Weighted Anderson clusters for the spin-(1, ½) Heisenberg two-leg ladder with four-spin exchange

Each cell n ∈ ℤ has spins aₙ and bₙ of lengths 1 and ½ (ħ = 1), and

H = Σₙ [aₙ·aₙ₊₁ + bₙ·bₙ₊₁ + 0.75 aₙ·bₙ + 0.25 (aₙ·bₙ₊₁)(bₙ·aₙ₊₁)].

Bound the ground-state energy per cell, e, by sharing each coupling among its copies in a finite cluster, equally and then optimally.

Gaps come from the printed, rounded bounds.

If the translates of K add up to H, then e is at least K's lowest level. All bounds are verified and rounded outwards. On the consecutive sites a₁, b₁, a₂, b₂ (written a₁…b₂), equal shares give

K = a₁·a₂ + b₁·b₂ + (3/8) (a₁·b₁ + a₂·b₂) + (1/4) (a₁·b₂)(b₁·a₂).

For total spin 0, with a₁ + b₁ of length ½ or 3/2, the matrix is [[−25/12, −17√2/24], [−17√2/24, −71/48]]. The sectors of K begin at −(57 + √1121)/32 ≈ −2.828 for total spin 0 (2 multiplets), −2.018 for 1 (4), −0.602 for 2 (3) and 1.6875 for 3 (1). So e ≥ −2.828.

On a₁…b₃, equal shares give

K = (1/2) (a₁·a₂ + a₂·a₃ + b₁·b₂ + b₂·b₃) + (1/4) (a₁·b₁ + a₂·b₂ + a₃·b₃) + (1/8) [(a₁·b₂)(b₁·a₂) + (a₂·b₃)(b₂·a₃)].

The sectors of K begin at −2.3303 for total spin ½ (13 multiplets), −1.976 for 3/2 (17), −1.238 for 5/2 (12), −0.014 for 7/2 (5) and 1.6875 for 9/2 (1). So e ≥ −2.331.

The lowest multiplet has ⟨a₁·b₁⟩ = −0.72, ⟨a₂·b₂⟩ = −0.46 and ⟨a₃·b₃⟩ = −0.72. To first order, moving part of a positive coupling to a copy with a higher mean raises the level. Optimizing and rounding gives

K = 0.5 a₁·a₂ + 0.5 a₂·a₃ + 0.5 b₁·b₂ + 0.5 b₂·b₃ + 0.75 a₂·b₂ + 0.125 (a₁·b₂)(b₁·a₂) + 0.125 (a₂·b₃)(b₂·a₃).

The sectors of K begin at −2.2544 for total spin ½, −2.170 for 3/2, −1.825 for 5/2, −0.427 for 7/2 and 1.6875 for 9/2. So e ≥ −2.255.

Matrix-product states of bond dimension χ give e ≤ −1.921 (χ = 2), −2.062 (χ = 4), −2.090 (χ = 8), −2.103 (χ = 16), −2.105 (χ = 32) and −2.106 (χ = 48). For 9 of the 14 clusters tried, picked by their results, the table has the lower bound with equal shares, that level's total spin, and the bound with optimized shares. A gap is the distance to −2.106 as a fraction of |e| ≈ 2.106.

cluster | spins | states | equal shares | total spin | gap | optimized | gap | time
a₁…b₂ | 4 | 36 | −2.828 | 0 | 34% | −2.828 | 34% | 0.01 s
a₁…a₃ | 5 | 108 | −2.381 | 1 | 13% | −2.373 | 13% | 0.02 s
b₁…a₄ | 6 | 216 | −2.252 | 3/2 | 6.9% | −2.247 | 6.7% | 0.07 s
a₁…a₄ | 7 | 648 | −2.294 | ½ | 8.9% | −2.226 | 5.7% | 0.1 s
a₁…b₄ | 8 | 1296 | −2.311 | 0 | 9.7% | −2.216 | 5.2% | 0.4 s
b₁…b₅ | 9 | 2592 | −2.264 | ½ | 7.5% | −2.199 | 4.4% | 0.7 s
a₁…a₅ | 9 | 3888 | −2.222 | 1 | 5.5% | −2.169 | 3.0% | 0.7 s
b₁…a₆ | 10 | 7776 | −2.192 | 3/2 | 4.1% | −2.159 | 2.5% | 1 s
b₁…b₆ | 11 | 15552 | −2.207 | 1 | 4.8% | −2.155 | 2.3% | 5 s

So −2.155 ≤ e ≤ −2.106. The lower bound comes from the row b₁…b₆, whose shares are listed below. On b₁…b₅ optimizing gains 0.065. With the rest kept equal, reweighting aₙ·aₙ₊₁ and bₙ·bₙ₊₁ alone recovers 41% of the unrounded gain; aₙ·bₙ alone, 28%; (aₙ·bₙ₊₁)(bₙ·aₙ₊₁) alone, 13% (separate gains need not add up).

On b₁…b₆, the rounded shares below, listed from left to right, prove e ≥ −2.155. At the optimum, some state of the lowest level gives all copies of a term one mean. The means are uncertified.

term | copies' means at equal shares | new shares | common mean at the optimum | trial state
aₙ·aₙ₊₁ | −1.51, −1.27, −1.28, −1.50 | 0.16, 0.35, 0.33, 0.16 | −1.354 | −1.310
bₙ·bₙ₊₁ | −0.47, −0.33, −0.39, −0.37, −0.43 | 0.08, 0.21, 0.35, 0.26, 0.1 | −0.384 | −0.375
aₙ·bₙ | −0.60, −0.55, −0.61, −0.55, −0.77 | 0.04, 0.24, 0.29, 0.17, 0.01 | −0.621 | −0.624
(aₙ·bₙ₊₁)(bₙ·aₙ₊₁) | 0.19, 0.18, 0.18, 0.22 | −0.02, 0.1, 0.03, 0.14 | 0.196 | 0.186

Periodic rings have the uncertified energies per cell −2.2146 for 4 cells (below [−2.155, −2.106]), −1.9322 for 5 (above) and −2.1483 for 6 (inside).

With coupling J on (aₙ·bₙ₊₁)(bₙ·aₙ₊₁), the cluster a₁…b₃ has these rounded best shares. The upper bounds use χ ≤ 16.

J | equal-share bound | shares of aₙ·aₙ₊₁ | bₙ·bₙ₊₁ | aₙ·bₙ | (aₙ·bₙ₊₁)(bₙ·aₙ₊₁) | e ≥ | e ≤
0.125 | −2.358 | 0.5, 0.5 | 0.5, 0.5 | 0, 0.75, 0 | 0.0625, 0.0625 | −2.284 | −2.127
0.375 | −2.304 | 0.5, 0.5 | 0.5, 0.5 | 0, 0.75, 0 | 0.1875, 0.1875 | −2.226 | −2.080
0.5 | −2.278 | 0.5, 0.5 | 0.5, 0.5 | 0, 0.75, 0 | 0.25, 0.25 | −2.197 | −2.058
0.75 | −2.229 | 0.5, 0.5 | 0.5, 0.5 | 0, 0.75, 0 | 0.375, 0.375 | −2.140 | −2.014